The four lowest ⁴Pᵉ levels of Si¹¹⁺, by Lehmann's method

Si¹¹⁺ has three electrons around a clamped point nucleus of charge Z = 14. In the continuum, H = Σᵢ(pᵢ²/2 − 14/rᵢ) + Σᵢ<ⱼ 1/rᵢⱼ hartree. The sector ⁴Pᵉ has spin 3/2, L = 1 and even parity, with multiplets at E₁ ≤ E₂ ≤ …. Enclose E₁, E₂, E₃ and E₄.

Bounds and ranges are rounded outwards (lower ends down, upper ends up), with c and η rounded up. Gaps and the last table's ranges come from the printed numbers.

For a large nuclear charge Z, first-order perturbation theory gives:
order as Z → ∞ | configuration | energy | at Z = 14
1 | 1s2p² | −(3/4)Z² + 0.6155Z | −138.38
2 | 1s2p3p | −(49/72)Z² + 0.4264Z | −127.42
3 | 1s2p4p | −(21/32)Z² + 0.3413Z | −123.85
4 | 1s2p5p | −(129/200)Z² + 0.3009Z | −122.21
5 | 1s2p6p | −(23/36)Z² + 0.2785Z | −121.32

Lehmann's method needs a proved count of the ⁴Pᵉ levels below some ρ. Bazley's inequality 1/r₁₂ ≥ P(P r₁₂ P)⁻¹P gives solvable Hamiltonians below H, where P projects on pairs from a set of hydrogenic and compact Slater-type orbitals. All omitted orbitals of each l are lowered to the first of them (marked ≥) and feel no repulsion, so the lowest state that uses one is infinitely degenerate, and caps every bound.
orbitals | states | cap (core + omitted orbitals) | E₁ ≥ | E₂ ≥ | E₃ ≥ | E₄ ≥ | E₅ ≥
no repulsion | – | – | −147 | −133.389 | −128.625 | −126.42 | −125.223
1s, 2p–6p | 15 | ³P° + ≥7p at −121.754 | −139.507 | −128.235 | −124.498 | −122.784 | −121.858
1s, 2p–7p + 5 compact | 176 | ³P° + ≥8p at −120.981 | −138.799 | −127.757 | −124.095 | −122.420 | −121.518
1s, 2p–8p + 25 compact | 3104 | ³P° + ≥9p at −120.630 | −138.715 | −127.665 | −124.030 | −122.357 | −121.456
1s, 2p–11p, 3d + 25 compact | 4648 | ³P° + ≥12p at −120.101 | −138.714 | −127.664 | −124.027 | −122.356 | −121.453

From above, 600 Gaussians exp(−Σ aᵢⱼ rᵢ·rⱼ) times one component of u × v, with u and v linear in the rᵢ, projected on ⁴Pᵉ, give E₁ ≤ −138.699598, E₂ ≤ −127.655154, E₃ ≤ −124.01825 and E₄ ≤ −122.34752. E₁ and E₂ are at least 11 apart; E₂ and E₃ are at least 3.6 apart; E₃ and E₄ are at least 1.6 apart; E₄ and E₅ are at least 0.89 apart. So exactly four levels lie below ρ = −121.453.

If (H − x)(H − ρ)/(H + c) is negative on a j-dimensional trial space, with H + c > 0, at least j levels lie between x and ρ. For normalized Ritz vectors ψᵢ with values Uᵢ, the inverse is needed only on Rᵢ = (H − Uᵢ)ψᵢ, and only from above (Goerisch). Split H into kinetic and potential energy, T + V. In this sector H ≥ −138.714, so a dilation gives 0.74T + V ≥ −138.714/0.74. Hence H + c ≥ 0.26(T + 40) for c = 197.9 ≥ 0.26 × 40 + 138.714/0.74. Heat kernels then give a matrix η ≥ ⟨Rᵢ,(T + 40)⁻¹Rⱼ⟩. As (ρ + c)/0.26 ≤ 295, level i loses about 295ηᵢᵢ/(ρ − Uᵢ) while that is well below the spacings. Otherwise a higher vector's loss can drag down the levels beneath it. The proved bounds solve the whole 4×4 problem, in ball arithmetic.
25 Gaussians (1.6 s):
  U₁ = −138.438, ‖R₁‖² = 4830, η₁₁ = 0.218, proved E₁ ≥ −173.9
  U₂ = −127.231, ‖R₂‖² = 5060, η₂₂ = 0.328, proved E₂ ≥ −150.1
  U₃ = −123.648, ‖R₃‖² = 5040, η₃₃ = 0.305, proved E₃ ≥ −142.0
  U₄ = −121.986, ‖R₄‖² = 5030, η₄₄ = 0.298, proved E₄ ≥ −140.7
80 Gaussians (5.7 s):
  U₁ = −138.6937, ‖R₁‖² = 1040, η₁₁ = 0.00572, proved E₁ ≥ −138.7917
  U₂ = −127.647, ‖R₂‖² = 1170, η₂₂ = 0.00744, proved E₂ ≥ −128.002
  U₃ = −124.009, ‖R₃‖² = 1360, η₃₃ = 0.00733, proved E₃ ≥ −125.09
  U₄ = −122.337, ‖R₄‖² = 1400, η₄₄ = 0.00857, proved E₄ ≥ −124.84
250 Gaussians (36 s):
  U₁ = −138.69949, ‖R₁‖² = 172, loss ≈ 295 × 1.19×10⁻⁴/17.2 = 0.0020, proved E₁ ≥ −138.70153
  U₂ = −127.65500, ‖R₂‖² = 205, loss ≈ 295 × 1.72×10⁻⁴/6.20 = 0.0082, proved E₂ ≥ −127.66316
  U₃ = −124.0181, ‖R₃‖² = 214, loss ≈ 295 × 1.69×10⁻⁴/2.57 = 0.019, proved E₃ ≥ −124.0375
  U₄ = −122.3473, ‖R₄‖² = 217, loss ≈ 295 × 1.87×10⁻⁴/0.894 = 0.062, proved E₄ ≥ −122.4085
600 Gaussians (230 s):
  U₁ = −138.699598, ‖R₁‖² = 61.5, loss ≈ 295 × 6.29×10⁻⁶/17.2 = 1.1×10⁻⁴, proved E₁ ≥ −138.699706
  U₂ = −127.655154, ‖R₂‖² = 74.2, loss ≈ 295 × 1.09×10⁻⁵/6.20 = 5.2×10⁻⁴, proved E₂ ≥ −127.655672
  U₃ = −124.01825, ‖R₃‖² = 74.4, loss ≈ 295 × 1.80×10⁻⁵/2.57 = 0.0021, proved E₃ ≥ −124.02032
  U₄ = −122.34752, ‖R₄‖² = 73.9, loss ≈ 295 × 2.11×10⁻⁵/0.895 = 0.0070, proved E₄ ≥ −122.35446

Lower bounds with 600 Gaussians, and gaps relative to binding energies of about 19.3, 8.24, 4.60 and 2.93:
method | E₁ | E₂ | E₃ | E₄
comparison Hamiltonian | −138.714 (0.075%) | −127.664 (0.11%) | −124.027 (0.19%) | −122.356 (0.29%)
Lehmann without the weight 1/(H + c) | −205.1 (344%) | −153.1 (309%) | −142.3 (397%) | −139.5 (585%)
one vector, ρ = the next comparison level | −138.699752 (0.00080%) | −127.656008 (0.010%) | −124.02139 (0.068%) | −122.35447 (0.24%)
one vector, ρ = the bound just proved for the level above | −138.699752 (0.00080%) | −127.656006 (0.010%) | −124.02139 (0.068%) | −122.35447 (0.24%)
all four vectors together | −138.699706 (0.00056%) | −127.655672 (0.0063%) | −124.02032 (0.045%) | −122.35446 (0.24%)
For E₁, moving ρ from −127.664 to −121.453 by including the higher vectors narrows the gap by a factor of 1.4.

A core with L = 0 and even parity can't couple with a free electron to Pᵉ. The ⁴Pᵉ continuum starts at the lowest ³P° level of Si¹²⁺, which a separate calculation puts in [−119.41415, −119.41404]. The best enclosures follow, with each binding energy also written as 72/ν². The last two columns are the trial states', and uncertified.
i | Eᵢ | Eᵢ − E₁ | binding | ν | ⟨Σrᵢ⟩ | repulsion
1 | [−138.699706, −138.699598] | 0 | [19.28544, 19.28567] | [1.932185, 1.932198] | 0.887 | 7.978
2 | [−127.655672, −127.655154] | [11.04392, 11.04456] | [8.24100, 8.24164] | [2.95569, 2.95581] | 1.50 | 5.494
3 | [−124.02032, −124.01825] | [14.6792, 14.6815] | [4.6041, 4.6063] | [3.95357, 3.95453] | 2.36 | 4.433
4 | [−122.35446, −122.34752] | [16.3451, 16.3522] | [2.9333, 2.9405] | [4.9482, 4.9544] | 3.47 | 3.931